The mixture A₅B₄C₂ in a three-dimensional trap, with Coulomb forces

Five bosons A of mass 1, four bosons B of mass 3 and two bosons C of mass 2 move in ℝ³, each with p²/2m + ½mx² (ħ = ω = 1). A pair at distance r has V = 1/r for AA, V = 1/r for AB, V = 0.5/r for AC, V = 1/r for BB, V = 0.5/r for BC and V = 0.25/r for CC. E is the ground-state energy.

Bounds, including those on the pairs' levels, are rounded outwards (lower ones down, upper ones up). The gap and its percentage come from the printed numbers.

The total mass is 5 + 12 + 4 = 21. Post's identity makes H − 3/2 a sum of pair terms ½wp² + ½kr² + V, with k = mm′/21 and w = (m + m′)²/(21mm′). Bazley's projection certifies their levels.
pair | number | k | w | √(wk) | first order | level ≥
AA | 10 | 1/21 | 4/21 | 0.09524 | 0.1429 + 0.7979 | 0.6287
AB | 20 | 1/7 | 16/63 | 0.19048 | 0.2857 + 0.9772 | 0.9565
AC | 10 | 2/21 | 3/14 | 0.14286 | 0.2143 + 0.4607 | 0.5633
BB | 6 | 3/7 | 4/21 | 0.2857 | 0.4286 + 1.3820 | 1.3901
BC | 8 | 2/7 | 25/126 | 0.238095 | 0.3571 + 0.6180 | 0.8446
CC | 1 | 4/21 | 4/21 | 0.19048 | 0.2857 + 0.2821 | 0.5279
So E ≥ 1.5 + 10 × 0.6287 + 20 × 0.9565 + 10 × 0.5633 + 6 × 1.3901 + 8 × 0.8446 + 0.5279 = 48.1753.

The internal kinetic energy of A₅, B₄ and C₂ can be reshared, since any normalized mix of pᵢ − P/N, pⱼ − P′/N′ and two species' relative momentum is conjugate to r, with P and P′ their total momenta. A share s from N bosons of total mass M gives like pairs w = 4s/M, and n unlike pairs √w = Σ√(s(N − 1)²/Mn) + √((M + M′)²/21MM′n). A gives 0.22 (was 5/21) to AA, 0.57 (was 4/7) to AB and 0.21 (was 4/21) to AC; B gives 0.23 (was 5/21) to AB, 0.56 (was 4/7) to BB and 0.21 (was 4/21) to BC; C gives 0.22 (was 5/21) to AC, 0.55 (was 4/7) to BC and 0.23 (was 4/21) to CC (1.4 s to optimize).
pair | w, rounded down | √(wk) | first order | level ≥
AA | 0.22 × 4/5 ≥ 0.17600 | 0.09155 | 0.1373 + 0.8138 | 0.6253
AB | [√(0.57 × 4/25) + √(0.23 × 3/80) + √(289/25200)]² ≥ 0.25195 | 0.1897 | 0.2846 + 0.9792 | 0.9558
AC | [√(0.21 × 8/25) + √(0.22 × 1/40) + √(27/1400)]² ≥ 0.22303 | 0.1457 | 0.2186 + 0.4561 | 0.5661
BB | 0.56 × 1/3 ≥ 0.18666 | 0.28284 | 0.4243 + 1.3890 | 1.3873
BC | [√(0.21 × 3/32) + √(0.55 × 1/32) + √(2/63)]² ≥ 0.20212 | 0.2403 | 0.3605 + 0.6152 | 0.8468
CC | 0.23 × 1 ≥ 0.23000 | 0.2093 | 0.3140 + 0.2691 | 0.5490
Now E ≥ 1.5 + 10 × 0.6253 + 20 × 0.9558 + 10 × 0.5661 + 6 × 1.3873 + 8 × 0.8468 + 0.5490 = 48.1772.

From above take exp(−½Σar²), with a = −0.0011 for AA, 0.061 for AB, 0.059 for AC, 0.16 for BB, 0.17 for BC and 0.14 for CC. A pair has ⟨r²⟩ = (3/2)R and ⟨1/r⟩ = 2/√(πR), where R is its resistance in a network of conductances a. Modes within A have stiffness −5 × 0.0011 + 4 × 0.061 + 2 × 0.059 = 0.3565, within B have stiffness 5 × 0.061 + 4 × 0.16 + 2 × 0.17 = 1.285 and within C have stiffness 5 × 0.059 + 4 × 0.17 + 2 × 0.14 = 1.255. Energies are rounded up.
pair | R | (3/4)a(1/m + 1/m′) | (3/4)kR | ⟨V⟩ | all such pairs
AA | 2/0.3565 ≈ 5.6101 | −0.0016 | 0.2004 | 0.4764 | 6.7520
AB | (4/5)/0.3565 + (3/4)/1.285 + 1/1.6315 ≈ 3.4406 | 0.0610 | 0.3687 | 0.6084 | 20.7620
AC | (4/5)/0.3565 + (1/2)/1.255 + 1/1.2331 ≈ 3.4534 | 0.0664 | 0.2467 | 0.3036 | 6.1670
BB | 2/1.285 ≈ 1.5564 | 0.0800 | 0.5003 | 0.9045 | 8.9088
BC | (3/4)/1.285 + (1/2)/1.255 + 1/1.758 ≈ 1.551 | 0.1063 | 0.3324 | 0.4531 | 7.1344
CC | 2/1.255 ≈ 1.5936 | 0.1050 | 0.2277 | 0.2235 | 0.5562
With the centre of mass, E ≤ 51.7804.

So 48.1772 ≤ E ≤ 51.7804. The gap 3.6032 is 12% of the trial state's Σ|⟨V⟩| = 29.2, and resharing gained little. Gaussians of the unrounded widths overshoot the reshared levels by totals of 0.7503 for AA, 1.5244 for AB, 0.3264 for AC, 0.6447 for BB, 0.2915 for BC and 0.0104 for CC, leaving 0.0555 for the trial state's extra kinetic energy and rounding.

Scaling every V gives:
V for AB | A's share to AB | Post | reshared | upper
0.2/r | 0.57 | 24.676 | 24.685 | 25.000
4/r | 0.57 | 104.928 | 104.930 | 120.665